The ground-state spin of spins 2 on a trivalent cage of 3 triangles, 3 quadrilaterals, 1 hexagon and 3 heptagons

All 16 sites have spin s = 2. H = Σ J Sᵢ·Sⱼ over 24 bonds:
J = 2 on 2–3, 2–10, 3–13, 10–11, 11–12, 12–13
J = 1 on the path 3–4–…–10, 1–2, 1–4, 1–5, 6–16, 7–9, 8–11, 12–15, 13–14, 14–15, 14–16, 15–16
Without diagonalizing, which total spin from 0 to 32 has the least energy E(S)? M is the total Sᶻ.

Bounds are rounded outwards (lower ones down, upper ones up). Differences and the percentage come from the printed bounds.

Lieb–Mattis fails on the loop 1–4–5–1, with its 3 antiferromagnetic bonds. A best collinear state turns 2, 4, 6, 9, 11, 13, 15 down and frustrates 1–5, 7–8, 14–16, for an energy −120 + 2×12 = −96 and |M| = 4. A matrix-product state certifies E(0) ≤ −115.38. Any sector with a lower bound above that is out.

Split H − 4.5M into solvable pieces and their symmetry images, whose minima add up to a lower bound. S(A) sums the spins on the sites A, and a ⊗ b → c gives the sizes of two spins and of their sum. M′ is a piece's own M:
  0.75 S₁·S₂ − 1.5M′ is least at 2 ⊗ 2 → 1: 0.75×(−5) − 1.5×1 = −5.25; likewise S₃·S₄, S₈·S₁₁, S₉·S₁₀, S₁₂·S₁₅ and S₁₃·S₁₄
  S₂·S₃ − 2M′ is least at 2 ⊗ 2 → 1: −5 − 2×1 = −7; likewise S₁₀·S₁₁ and S₁₂·S₁₃
  S₂·S₁₀ − M′ is least at 2 ⊗ 2 → 0: −6 − 1×0 = −6; likewise S₃·S₁₃ and S₁₁·S₁₂
  0.75 S₅·S₆ − 1.5M′ is least at 2 ⊗ 2 → 1: 0.75×(−5) − 1.5×1 = −5.25; likewise S₆·S₇ and S₆·S₁₆
  0.25 S₂·S(3,10) is least at 2 ⊗ 4 → 2: 0.25×(−10) = −2.5; likewise S₃·S(2,13), S₁₀·S(2,11), S₁₁·S(10,12), S₁₂·S(11,13) and S₁₃·S(3,12)
  0.25 S₂·S(1,3,10) is least at 2 ⊗ 6 → 4: 0.25×(−14) = −3.5 [6 images]
  0.25 S₆·S(5,7,16) is least at 2 ⊗ 6 → 4: 0.25×(−14) = −3.5
  0.5 S(1,4,5)² − 3M′ is least at spin 2: 0.5×6 − 3×2 = −3; likewise S(7,8,9)² and S(14,15,16)²
Bonds in several pieces get their full J: 0.75 + 0.25 = 1 on 1–2, 5–6; 1 + 4×0.25 = 2 on 2–3, 2–10 (and bonds equivalent by symmetry). The pieces' fields total 3 + 1.5 = 4.5 on 1, 4, 5, 7, 8, 9, 14, 15, 16; 2 + 1.5 + 1 = 4.5 on 2, 3, 10, 11, 12, 13; 3×1.5 = 4.5 on 6. Subtract the squares' s(s+1) terms, 27. The sum is −6×5.25 − 3×7 − 3×6 − 3×5.25 − 6×2.5 − 6×3.5 − 3.5 − 3×3 − 27 = −161.75, so at M = S, E(S) ≥ −161.75 + 4.5S. That reaches −115.38 at S ≈ 10.30, and excludes S ≥ 11.

A moment bound minimizes ⟨H⟩ requiring only ⟨O†O⟩ ≥ 0 for spin polynomials O of a given degree (at degree 3, scalars and vectors on connected sites), and that S² acts as S(S+1) in the moments used. Optimality adds two facts about a sector's lowest state: ⟨[H, Sᵢ·Sⱼ×Sₖ]⟩ = 0, and ⟨[O, [H, O]]⟩ ≥ 0 for O = Σ c Sᵢ·Sⱼ. Certified bounds on E(S) (costs are for S = 0), with a dash where one wasn't run:
S | multiplets | degree 1 (24 moments, <0.1 s) ≥ | degree 2 (1280, 3 s) ≥ | + optimality (1280, 5 s) ≥ | + degree 3 (3864, 26 s) ≥ | trial ≤
0 | 1.6×10⁸ | −150.12 | −116.59 | −116.42 | −115.78 | −115.38
1 | 4.6×10⁸ | −149.97 | −116.34 | −116.18 | −115.58 | −115.14
2 | 7.3×10⁸ | −149.29 | −115.64 | −115.48 | −114.92 | –
3 | 9.3×10⁸ | −148.18 | −114.51 | – | – | –
4 | 1.1×10⁹ | −146.69 | −112.97 | – | – | –
5 | 1.1×10⁹ | −144.83 | −111.03 | – | – | –
6 | 1.1×10⁹ | −142.59 | −108.70 | – | – | –
7 | 1.0×10⁹ | −139.98 | −105.98 | – | – | –
8 | 9.3×10⁸ | −136.99 | −102.86 | – | – | –
9 | 7.9×10⁸ | −133.62 | −99.34 | – | – | –
10 | 6.5×10⁸ | −129.87 | −95.44 | – | – | –
The spins not listed are already excluded.

Degree 1 removes none; degree 2 removes S = 3 to 10; optimality removes none; degree 3 removes S = 2. E(0) is enclosed to 0.4 (0.35% of 115.38). The bounds don't decide between S = 0 and 1. The trial energy for S = 1 is 0.24 above that for 0, and E(1) is enclosed to 0.44. The collinear 4 is ruled out.

Uncertified, symmetrized ⟨Sᵢ·Sⱼ⟩ at S = 0 in the last relaxation (trial state in brackets), for one bond of each symmetry class: −4.08 (−4.08) on 1–2, −3.57 (−3.56) on 1–4, −2.01 (−1.97) on 1–5, −4.60 (−4.59) on 2–3, −4.56 (−4.55) on 2–10, −4.53 (−4.52) on 5–6.